Ising model on the compressed body-centred tetragonal lattice, with J₁, J₂, J₄ and Y

The infinite compressed body-centred tetragonal lattice consists of the integer points (x, y, z) with all three coordinates even or all odd, with metric R² = 2x² + 2y² + z². Each site has a spin σ = ±1, and H = Σ J σᵢσⱼ + Σ Y σᵢσⱼσₖσₗ, counting each pair once, with couplings labelled by symmetry class. Y acts on every image of the parallelogram (1,1,−1), (0,0,0), (1,1,1), (0,0,2) (4 per site).

class | R² | example | pairs per site
1 | 4 | (0,0,0) to (0,0,2) | 1
2 | 5 | (0,0,0) to (1,1,1) | 4
4 | 12 | (0,0,0) to (2,0,2) | 4

Bound the ground-state energy per site, E₀, for (J₁, J₂, J₄, Y) = (8, −7, 1, 3), (10, 8, 3, 1), (3, 2, −1, 1) and (3, 1, 3, 1).

With spatial averages C = ⟨σᵢσⱼ⟩ and U = ⟨σᵢσⱼσₖσₗ⟩, the energy per site is E = J₁C₁ + 4J₂C₂ + 4J₄C₄ + 4YU. An inequality that holds in every state of a small cluster can be averaged over all the cluster's symmetry images. That makes it a linear constraint on these moments in any configuration, periodic or not. Below, a, b, c, … are the values on a cluster's sites, in order, and brackets give the classes of their pairs. Each step adds a constraint that the last optimum violates, and minimizes E again. The steps were picked from a wider search, with the final certificate known.

For (8, −7, 1, 3), E = 8C₁ − 28C₂ + 4C₄ + 12U. Term by term, E ≥ −52 at the moments (C₁, C₂, C₄, U) = (−1, 1, −1, −1).
On the triangle a (0,0,0), b (1,1,1), c (0,0,2) [ac in class 1; ab, bc in 2], ⟨(a−b+c)²⟩ = 3 + 2C₁ − 4C₂ ≥ 1, as the sum is odd, so L₁ = 1 + C₁ − 2C₂ ≥ 0. It was −2 at the last optimum; now linear programming gives E ≥ −36 at (1, 1, −1, −1).
On the triangle a (0,0,0), b (1,1,1), c (2,0,2) [ab, bc in 2; ac in 4], (a−b+c)² ≥ 1 gives L₂ = 1 − 2C₂ + C₄ ≥ 0. It was −2; now E ≥ −28 at (1, 1, 1, −1).
On the parallelogram a (1,1,−1), b (0,0,0), c (1,1,1), d (0,0,2), add these lines, whose means follow the arrows:
  −(ab + cd) → −2C₂
  abcd → U
Over 2⁴ states the least sum is −1, so L₃ = 1 − 2C₂ + U ≥ 0. It was −2; now E ≥ −24 at (−1, 0, −1, −1).
On the sites of L₃, add:
  ac + bd → 2C₁
  abcd → U
Over 2⁴ states the least sum is −1, so L₄ = 1 + 2C₁ + U ≥ 0. It was −2; now E ≥ −52/3 at (−1/3, 1/3, −1/3, −1/3).
The certificate is E + 52/3 = (4/3)L₁ + 4L₂ + (26/3)L₃ + (10/3)L₄, in which no term is negative. From above, a search of periodic cells suggests σ = −1 only where z ≡ 0, 1, 2 mod 6 (6-site cell). Per cell 4 of 6, 8 of 24 and 16 of 24 pairs are antiparallel, which matches the optimum, so E₀ = −52/3.
Relative to the ordering energy (a uniformly random configuration’s energy minus this one’s), 52/3, the gap went 200%, 108%, 62%, 38%, 0, and dropping one constraint reopens it to 15% (L₁), 15% (L₂), 62% (L₃) or 38% (L₄). For general couplings the multipliers are (J₁ − 4J₂ − 8J₄ − 8Y)/3 on L₁, 4J₄ on L₂, (8Y − J₁ − 2J₂ − 4J₄)/3 on L₃ and (J₁ + 2J₂ + 4J₄ + 4Y)/3 on L₄. Varying J₄ alone, the proof holds for 0 ≤ J₄ ≤ 3/2. Above 3/2 the structure is beaten by σ = −1 only at (0,0,0), (0,0,2), (1,1,3), (1,3,3), with periods (2,2,0), (2,−2,0), (0,0,4) (8-site cell), with moments (0, 0, −1, −1).

For (10, 8, 3, 1), E = 10C₁ + 32C₂ + 12C₄ + 4U. With L₁ to L₄, E ≥ −50 at (−1, −1, −1, 1).
On the sites of L₂, (a+b+c)² ≥ 1 gives L₅ = 1 + 2C₂ + C₄ ≥ 0. It was −2; now E ≥ −26 at (−1, −1, 1, 1).
On the sites of L₁, (a+b+c)² ≥ 1 gives L₆ = 1 + C₁ + 2C₂ ≥ 0. It was −2; now E ≥ −20 at (0, −1/2, 0, −1).
On the sites of L₃, add:
  ab + cd → 2C₂
  abcd → U
Over 2⁴ states the least sum is −1, so L₇ = 1 + 2C₂ + U ≥ 0. It was −1; now E ≥ −58/3 at (−1/3, −1/3, −1/3, −1/3).
The certificate is E + 58/3 = (10/3)L₄ + 12L₅ + (10/3)L₆ + (2/3)L₇. Take σ = −1 only where z ≡ 0 mod 3 (3-site cell). Per cell 2 of 3, 8 of 12 and 8 of 12 pairs are antiparallel, which matches the optimum, so E₀ = −58/3.
Relative to the ordering energy, 58/3, the gap went 159%, 34%, 3.4%, 0, and dropping one constraint reopens it to 34% (L₄), 55% (L₅), 34% (L₆) or 3.4% (L₇). As C₄ = −1/3 + (1/3)L₄ + L₅ − (2/3)L₆ − (1/3)L₇, any configuration within ε of E₀ has −1/3 − (1/2)ε ≤ C₄ ≤ −1/3 + (1/10)ε.

For (3, 2, −1, 1), E = 3C₁ + 8C₂ − 4C₄ + 4U. With L₁ to L₇, E ≥ −9 at (−1/3, −1/3, 1, −1/3).
On a (1,1,−1), b (0,0,0), c (2,0,0), d (1,1,1), e (0,0,2), add:
  ad + be → 2C₁
  ab + ac + bd + de → 4C₂
  −ce → −C₄
  abde → U
Over 2⁵ states the least sum is −2, so L₈ = 2 + 2C₁ + 4C₂ − C₄ + U ≥ 0. It was −4/3; now E ≥ −8 at (0, 0, 1, −1).
The certificate is E + 8 = L₇ + (3/2)L₈ + (5/2)(1 − C₄) + (3/2)(1 + U). Take σ = −1 only where x + y + z ≡ 0 mod 4 (4-site cell). Per cell 2 of 4, 8 of 16 and 0 of 16 pairs are antiparallel, which matches the optimum, so E₀ = −8.
Relative to the ordering energy, 8, the gap went 13%, 0, and dropping one constraint reopens it to 13% (L₇) or 13% (L₈). For general couplings the multipliers are 2J₂ − J₁ on L₇, J₁/2 on L₈, (−J₁ − 8J₄)/2 on (1 − C₄) and (J₁ − 4J₂ + 8Y)/2 on (1 + U). Varying J₄ alone, the proof holds for J₄ ≤ −3/8.

For (3, 1, 3, 1), E = 3C₁ + 4C₂ + 12C₄ + 4U. With L₁ to L₈, E ≥ −16 at (0, 0, −1, −1).
The certificate is E + 16 = (3/2)L₄ + 2L₅ + 10(1 + C₄) + (5/2)(1 + U). Take σ = −1 only at (0,0,0), (0,0,2), (1,1,3), (1,3,3), with periods (2,2,0), (2,−2,0), (0,0,4) (8-site cell). Per cell 4 of 8, 16 of 32 and 32 of 32 pairs are antiparallel, which matches the optimum, so E₀ = −16.
Relative to the ordering energy, 16, dropping one constraint reopens the gap to 19% (L₄). Dropping just L₅ costs nothing. The simpler choice of σ = −1 only where z ≡ 0, 1 mod 4 (4-site cell) has moments (−1, 0, −1, 1), so the certificate's nonzero term is 1 + U = 2, and it lies (5/2)·2 = 5 above the lower bound.

The searches whose results were kept took 0.08 s, with candidate clusters and inequalities already listed.